Completing the square for H₅⁴⁺ as a centred trigonal pyramid

Nucleus 1 (charge 1) is at (0,0,0); nuclei 2–4 (charge 1) are at height z = 0, 3 from the z axis, at azimuths 0°, 120° and 240°; nucleus 5 (charge 1) is at (0,0,1.8). They are held fixed. An electron in ℝ³, at distances r₁, …, r₅ from them, has H = −½Δ − 1/r₁ − … − 1/r₅ in atomic units. We bound its ground energy E from below by an inequality that holds point by point.

Bounds are rounded outwards (lower ones down, upper ones up). Gaps, and the percentages of them closed, come from the printed numbers.

For any real vector field F, ‖∇ψ + Fψ‖² ≥ 0 shows that E is at least the infimum of W = V + ½div F − ½|F|², V being H's potential. With unit vectors uᵢ pointing away from the nuclei, div uᵢ = 2/rᵢ. So F = u₁ + u₂ + u₃ + u₄ + u₅ cancels V exactly, but reaches |F| = 5 far away and proves only E ≥ −12.5.

The point group C₃v makes the sites within {2–4} equivalent. The distances are
site | to 1 | to 2 | to 3 | to 4 | to 5
1 | 0 | 3 | 3 | 3 | 1.8
2 | 3 | 0 | 5.20 | 5.20 | 3.50
5 | 1.8 | 3.50 | 3.50 | 3.50 | 0

Keep those cusps but let F = Σ fᵢuᵢ weaken with tᵢ = rᵢ/(rᵢ + 3). Then V + ½div F = Σ [(fᵢ − Zᵢ)/rᵢ + ½uᵢ·∇fᵢ], Zᵢ being the charges. Tuning the coefficients, and then searching among round ones nearby, gives
f₁ = 1 − 1.1t₁ − 0.3t₁² + 1.3t₁(t₂+t₃+t₄) + 2.5t₁t₅,
f₂ = 1 − 2.6t₂ − 2.6t₂² + 0.3t₂t₁ + 0.8t₂(t₃+t₄) + 0.8t₂t₅,
f₅ = 1 − 1.4t₅ − 2.8t₅² + 3.1t₅t₁ + 0.2t₅(t₂+t₃+t₄),
and the others by symmetry. Far away every t is 1, so Σ fᵢ = 6 + 3×(−1.5) + 0.5 = 2 and W = −2. At some nearer points, in floating point, with W from the two rounded columns before it:
point | all tᵢ | all fᵢ | V + ½div F | ½F² | W
centroid | 0.11 0.50 0.50 0.50 0.32 | 1.18 −0.41 −0.41 −0.41 0.46 | −1.989 | 0.164 | −2.153
midway 1–5 | 0.23 0.51 0.51 0.51 0.23 | 1.32 −0.46 −0.46 −0.46 0.76 | −2.013 | 0.013 | −2.026
midway 1–2 | 0.33 0.33 0.57 0.57 0.44 | 1.60 0.30 −0.66 −0.66 0.43 | −1.595 | 0.228 | −1.823
midway 2–5 | 0.37 0.37 0.58 0.58 0.37 | 1.62 0.18 −0.69 −0.69 0.64 | −1.602 | 0.336 | −1.938
midway 2–3 | 0.33 0.46 0.46 0.60 0.44 | 1.63 −0.16 −0.16 −0.78 0.43 | −1.490 | 0.690 | −2.180
At a nucleus W stays finite, but can depend on the direction of approach: −2.24 at 1, −1.85 ± 0.29 at 2 and −2.12 ± 0.09 at 5. The lowest value that a search finds is −2.246, at the distances 0.15, 2.9, 2.9, 3.1, 1.8 from the nuclei. Points prove nothing between them, so interval arithmetic covers space, up to symmetry, with about 60000 boxes, and proves W ≥ −2.25 in all of them and beyond. Hence E ≥ −2.25.

W is concave in the coefficients, so tuning them is a convex problem. The proved floors below come from unrounded coefficients, tuned with a penalty on their size and a margin far away to spare boxes; the last column is the optimum without those, on sample points and uncertified. If ten million boxes give no proof, the penalty is raised, and the table counts only the last try. Gaps are measured from the top of −2.1183 ≤ E ≤ −2.1149, which 16 Sturmian shells give in 2.4 s.
terms in fᵢ | coefficients | E ≥ | gap/(−E) | boxes | time | optimum
tᵢ | 3 | −3.24 | 53% | 2000 | 0.3 s | −3.20
up to tᵢ² | 6 | −2.89 | 37% | 100000 | 0.5 s | −2.87
up to tᵢ⁴ | 12 | −2.38 | 13% | 40000 | 0.5 s | −2.35
up to tᵢ², tᵢtⱼ | 13 | −2.2 | 4.0% | 700000 | 3.0 s | −2.194
up to tᵢ³, tᵢtⱼ | 16 | −2.198 | 3.9% | 500000 | 2.4 s | −2.181
up to tᵢ⁴, tᵢtⱼ, tᵢ²tⱼ, tᵢtⱼ² | 33 | −2.132 | 0.81% | 7000000 | 26 s | −2.125

From the optimum −2.87, two more powers of tᵢ close 69% of the gap, and the products tᵢtⱼ instead close 90%. Leaving out one product and its symmetric partners lowers the optimum −2.194 to −2.246 for t₁t₅ (1.8 apart) and −2.219 for t₁t₂ (3 apart), but widens the fourth row's optimal gap by under a fifth for t₂t₃ (5.20 apart) or t₂t₅ (3.50 apart).